Ising model on the simple cubic lattice, with J₁, J₂, J₅ and h

The infinite simple cubic lattice consists of the integer points (x, y, z), with metric R² = x² + y² + z². Each site has a spin σ = ±1, and H = Σ J σᵢσⱼ − Σ h σᵢ, counting each pair once, with couplings labelled by symmetry class.

class | R² | example | pairs per site
1 | 1 | (0,0,0) to (1,0,0) | 3
2 | 2 | (0,0,0) to (1,1,0) | 6
5 | 5 | (0,0,0) to (2,1,0) | 12

Bound the ground-state energy per site, E₀, for (J₁, J₂, J₅, h) = (3, 1, −1, 14), (10, 1, −1, 10), (3, −1, −1, 3) and (6, 2, −1, 16).

With spatial averages M = ⟨σ⟩ and C = ⟨σᵢσⱼ⟩, the energy per site is E = 3J₁C₁ + 6J₂C₂ + 12J₅C₅ − hM. An inequality that holds in every state of a small cluster can be averaged over all the cluster's symmetry images. That makes it a linear constraint on these moments in any configuration, periodic or not. Below, a, b, c, … are the values on a cluster's sites, in order, and brackets give the classes of their pairs. Each step adds a constraint that the last optimum violates, and minimizes E again. The steps were picked from a wider search, with the final certificate known.

For (3, 1, −1, 14), E = −14M + 9C₁ + 6C₂ − 12C₅. Term by term, E ≥ −41 at the moments (M, C₁, C₂, C₅) = (1, −1, −1, 1).
On the pair a (0,0,0), b (1,0,0) [in class 1], L₁ = ⟨(1−a)(1−b)⟩ = 1 − 2M + C₁ ≥ 0. It was −2 at the last optimum; now linear programming gives E ≥ −27 at (0, −1, −1, 1).
On the triangle a (0,0,0), b (2,1,0), c (1,2,0) [bc in class 2; ab, ac in 5], ⟨(b+c−a)²⟩ = 3 + 2C₂ − 4C₅ ≥ 1, as the sum is odd, so L₂ = 1 + C₂ − 2C₅ ≥ 0. It was −2; now E ≥ −15 at (0, −1, −1, 0).
On (0,0,0), (1,0,0), (0,1,0) [ab, ac in 1; bc in 2], (a+b+c)² ≥ 1 gives L₃ = 1 + 2C₁ + C₂ ≥ 0. It was −2, but (0, −1, 1, 1) still reaches −15.
On (0,0,0), (1,0,0), (2,1,0) [ab in 1; bc in 2; ac in 5], (a+b−c)² ≥ 1 gives L₄ = 1 + C₁ − C₂ − C₅ ≥ 0. It was −2; now E ≥ −14 at (1/4, −1/2, 0, 1/2).
On a (−1,−1,0), b (0,0,0), c (1,0,0), d (0,1,0) [bc, bd in 1; ab, cd in 2; ac, ad in 5], ⟨(b+c+d−a−1)²⟩ = 5 − 4M + 4C₁ − 4C₅ ≥ 1, so L₅ = 1 − M + C₁ − C₅ ≥ 0. It was −1/4; now E ≥ −41/3 at (1/3, −1/3, −1/3, 1/3).
On a (0,−1,0), b (−1,0,0), c (0,0,0), d (1,0,0), e (0,1,0), f (0,0,2) [ac, bc, cd, ce in 1; ab, ad, be, de in 2; ae, bd, cf in a further class 4, with R² = 4; af, bf, df, ef in 5], ⟨(a+b+c+d+e−2f−2)²⟩ = 13 − 12M + 8C₁ + 8C₂ − 16C₅ ≥ 1, so L₆ = 3 − 3M + 2C₁ + 2C₂ − 4C₅ ≥ 0. It was −2/3; now E ≥ −129/11 at (3/11, −5/11, −1/11, 3/11).
On the sites of L₆, ⟨(a+b+2c+d+e−f−2)²⟩ = 13 − 20M + 16C₁ + 8C₂ − 8C₅ ≥ 1, so L₇ = 3 − 5M + 4C₁ + 2C₂ − 2C₅ ≥ 0. It was −10/11; now E ≥ −23/2 at (1/2, 0, 1/4, 1/2).
The certificate is E + 23/2 = 2L₁ + (1/2)L₅ + (11/4)L₆ + (1/4)L₇, in which no term is negative. From above, a search of periodic cells suggests σ = −1 only at (0,0,0), (2,1,0), (1,2,0), (1,0,1), (3,1,1), (0,2,1), (1,1,2), (0,1,3), with periods (2,2,2), (2,−2,2), (−2,2,2) (32-site cell). Per cell 48 of 96, 72 of 192 and 96 of 384 pairs are antiparallel, which matches the optimum, so E₀ = −23/2.
Relative to the ordering energy (a uniformly random configuration’s energy minus this one’s), 23/2, the gap went 257%, 135%, 30%, 30%, 22%, 19%, 2.0%, 0, and dropping one constraint reopens it to 8.7% (L₁), 0.40% (L₅), 9.6% (L₆) or 2.0% (L₇). For general couplings the multipliers are h − 3J₁ − 3J₂ on L₁, (6J₁ − 15J₂ − 12J₅ − h)/2 on L₅, (3J₂ + h − 6J₁ − 12J₅)/4 on L₆ and (6J₁ + 9J₂ + 12J₅ − h)/4 on L₇. Varying h alone, the proof holds for 12 ≤ h ≤ 15. Above 15 the structure is beaten by σ = +1 everywhere, with moments (1, 1, 1, 1).

For (10, 1, −1, 10), E = −10M + 30C₁ + 6C₂ − 12C₅. With L₁ to L₇, E ≥ −21 at (0, −1/2, 0, 1/2).
On a (−1,0,0), b (0,0,0), c (1,0,0), d (0,2,0), e (0,0,1) [ab, bc, be in 1; ae, ce in 2; ac, bd in 4; ad, cd, de in 5], ⟨(a+b+c−d+e)²⟩ = 5 + 6C₁ + 4C₂ − 6C₅ ≥ 1, so L₈ = 2 + 3C₁ + 2C₂ − 3C₅ ≥ 0. It was −1; now E ≥ −102/5 at (3/25, −3/5, 1/5, 1/5).
On the square a (0,0,0), b (1,0,0), c (0,1,0), d (1,1,0) [ab, ac, bd, cd in 1; ad, bc in 2], ⟨(a+b+c+d−1)²⟩ = 5 − 8M + 8C₁ + 4C₂ ≥ 1, so L₉ = 1 − 2M + 2C₁ + C₂ ≥ 0. It was −6/25; now E ≥ −96/5 at (0, −3/5, 1/5, 1/5).
On the sites of L₆, ⟨(a+b+2c+d+e−f)²⟩ = 9 + 16C₁ + 8C₂ − 8C₅ ≥ 1, so L₁₀ = 1 + 2C₁ + C₂ − C₅ ≥ 0. It was −1/5; now E ≥ −18 at (0, −2/3, 1/3, 0).
The certificate is E + 18 = L₃ + 6L₄ + 5L₉ + 6L₁₀. Take σ = −1 only where 2x + 2y + z ≡ 0, 1 mod 4 (4-site cell). Per cell 10 of 12, 8 of 24 and 24 of 48 pairs are antiparallel, which matches the optimum, so E₀ = −18.
Relative to the ordering energy, 18, the gap went 17%, 13%, 6.7%, 0, and dropping one constraint reopens it to 2.8% (L₃), 33% (L₄), 9.3% (L₉) or 6.7% (L₁₀). The simpler choice of σ = −1 only where x + y − z ≡ 0 mod 3 (3-site cell) has moments (1/3, −1/3, 1/3, 1/3), so the certificate's nonzero terms are L₃ = 2/3 and L₁₀ = 1/3, and it lies 2/3 + 6·(1/3) = 8/3 above the lower bound.

For (3, −1, −1, 3), E = −3M + 9C₁ − 6C₂ − 12C₅. With L₁ to L₁₀, E ≥ −12 at (1, 1, 1, 1).
The certificate is E + 12 = (3/2)L₁ + (3/2)L₂ + (15/2)L₄ + (3/2)(1 − C₅). Take σ = +1 everywhere. Per cell 0 of 3, 0 of 6 and 0 of 12 pairs are antiparallel, which matches the optimum, so E₀ = −12.
Relative to the ordering energy, 12, dropping one constraint reopens the gap to 67% (L₄). Dropping just L₁ or L₂ costs nothing. As C₂ = 1 + L₂ − 2(1 − C₅), and C₂ ≤ 1 always, any configuration within ε of E₀ has 1 − (4/3)ε ≤ C₂ ≤ 1.

For (6, 2, −1, 16), E = −16M + 18C₁ + 12C₂ − 12C₅. With L₁ to L₁₀, E ≥ −55/4 at (1/4, −1/8, −1/4, 3/8).
On a (0,0,0), b (1,0,0), c (0,1,0), d (1,1,0), e (2,1,0), f (1,2,0), g (0,0,1), k (1,0,1), l (2,0,1), m (0,1,1), o (2,1,1), p (0,2,1), r (1,2,1), s (1,0,2), t (0,1,2), u (1,1,2), add these lines, whose means follow the arrows:
  4a + 3(o + r + u) − 3(d + k + m) − 5(e + f + l + p + s + t) − 6(b + c + g) → −44M
  5(de + df + kl + ks + mp + mt) + 4(bd + bk + cd + cm + gk + gm) + 2(eo + fr + lo + pr + su + tu) → 66C₁
  6(ef + ls + pt) + 4(be + bl + cf + cp + gs + gt) + 3(bc + bg + cg + el + fp + st) + do + dr + ko + ku + mr + mu − (dk + dm + km + or + ou + ru) → 60C₂
  −2(ds + dt + em + fk + kp + lm) − 4(ae + af + al + ap + as + at + br + bu + co + cu + go + gr) − 5(eu + fu + lr + op + ot + rs) → −90C₅
  bo + cr + gu − (bm + ck + dg) → 0, in a further class 3, with R² = 3
  3(bf + bs + ce + ct + gl + gp) − 6(du + kr + mo) → 0, in class 4
  ep + es + fl + ft + lt + ps − (bp + bt + cl + cs + eg + fg) → 0, in a further class 6, with R² = 6
Over 2¹⁶ states the least sum is −52, so L₁₁ = 26 − 22M + 33C₁ + 30C₂ − 45C₅ ≥ 0. It was −8; now E ≥ −562/47 at (13/47, −17/47, 13/47, 17/47).
On a (0,−1,−1), b (−1,0,−1), c (0,0,−1), d (1,0,−1), e (0,1,−1), f (−1,−1,0), g (0,−1,0), k (1,−1,0), l (−1,0,0), m (0,0,0), o (1,0,0), p (−1,1,0), r (0,1,0), s (1,1,0), t (0,−1,1), u (−1,0,1), v (0,0,1), w (1,0,1), β (0,1,1), add:
  −(c + g + l + o + r + v) − 5(a + b + d + e + f + k + p + s + t + u + w + β) → −66M
  3(ac + ag + bc + bl + cd + ce + do + er + fg + fl + gk + gt + ko + lp + lu + os + ow + pr + rs + rβ + tv + uv + vw + vβ) + cm + gm + lm + mo + mr + mv → 78C₁
  2(ab + ad + af + ak + be + bf + bp + de + dk + ds + ep + es + ft + fu + kt + kw + pu + pβ + sw + sβ + tu + tw + uβ + wβ) − (am + bm + dm + em + fm + km + mp + ms + mt + mu + mw + mβ) → 36C₂
  −3(ar + av + bo + bv + ct + cu + cw + cβ + dl + dv + eg + ev + fo + fr + gp + gs + gβ + kl + kr + ls + lw + op + ou + rt) → −72C₅
  2(ae + at + bd + bu + dw + eβ + fk + fp + ks + ps + tβ + uw) − 8(cv + gr + lo) → 0, in class 4
Over 2¹⁹ states the least sum is −60, so L₁₂ = 10 − 11M + 13C₁ + 6C₂ − 12C₅ ≥ 0. It was −20/47; now E ≥ −5954/499 at (161/499, −129/499, 81/499, 169/499).
On a (0,0,−1), b (0,−1,0), c (−1,0,0), d (0,0,0), e (1,0,0), f (0,1,0), g (1,1,0), k (0,0,1), l (1,0,1), m (0,1,1), o (1,1,1), add:
  −(a + b + c) − 3(e + f + g + k + l + m) − 4d − 5o → −30M
  2(ad + bd + cd + go + lo + mo) + de + df + dk + eg + el + fg + fm + kl + km → 21C₁
  2(gl + gm + lm) + ab + ac + bc + ef + ek + eo + fk + fo + ko − (dg + dl + dm) → 12C₂
  −(al + am + bg + bm + cg + cl) → −6C₅
  em + fl + gk − (ag + bl + cm) → 0, in class 3
Over 2¹¹ states the least sum is −15, so L₁₃ = 5 − 10M + 7C₁ + 4C₂ − 2C₅ ≥ 0. It was −32/499; now E ≥ −15242/1279 at (389/1279, −357/1279, 213/1279, 429/1279).
The certificate is E + 15242/1279 = (4692/1279)L₉ + (280/1279)L₁₁ + (180/1279)L₁₂ + (294/1279)L₁₃. Take σ = −1 only at (0,0,0), (2,1,0), (1,2,0), (2,0,1), (0,1,1), (1,0,2), with periods (1,1,1), (−1,3,−1), (−1,−1,3) (16-site cell). Per cell 30 of 48, 48 of 96 and 72 of 192 pairs are antiparallel, and the moments are (1/4, −1/4, 0, 1/4), so −15242/1279 ≤ E₀ ≤ −23/2. The gap, (280/1279)·1 + (180/1279)·1 + (294/1279)·(1/4) = 1067/2558, comes from L₁₁ = 1, L₁₂ = 1 and L₁₃ = 1/4. The search did not close it.
Relative to the ordering energy, 23/2, the gap went 20%, 4.0%, 3.8%, 3.6%, and dropping one constraint widens it to 8.7% (L₉), 18% (L₁₁), 4.0% (L₁₂) or 3.8% (L₁₃). The simpler choice of σ = −1 only where x + y − z ≡ 0 mod 3 (3-site cell) has moments (1/3, −1/3, 1/3, 1/3), so the certificate's nonzero term is L₁₁ = 8/3, and it lies (280/1279)·(8/3) = 2240/3837 above the lower bound.

The searches whose results were kept took 4 s.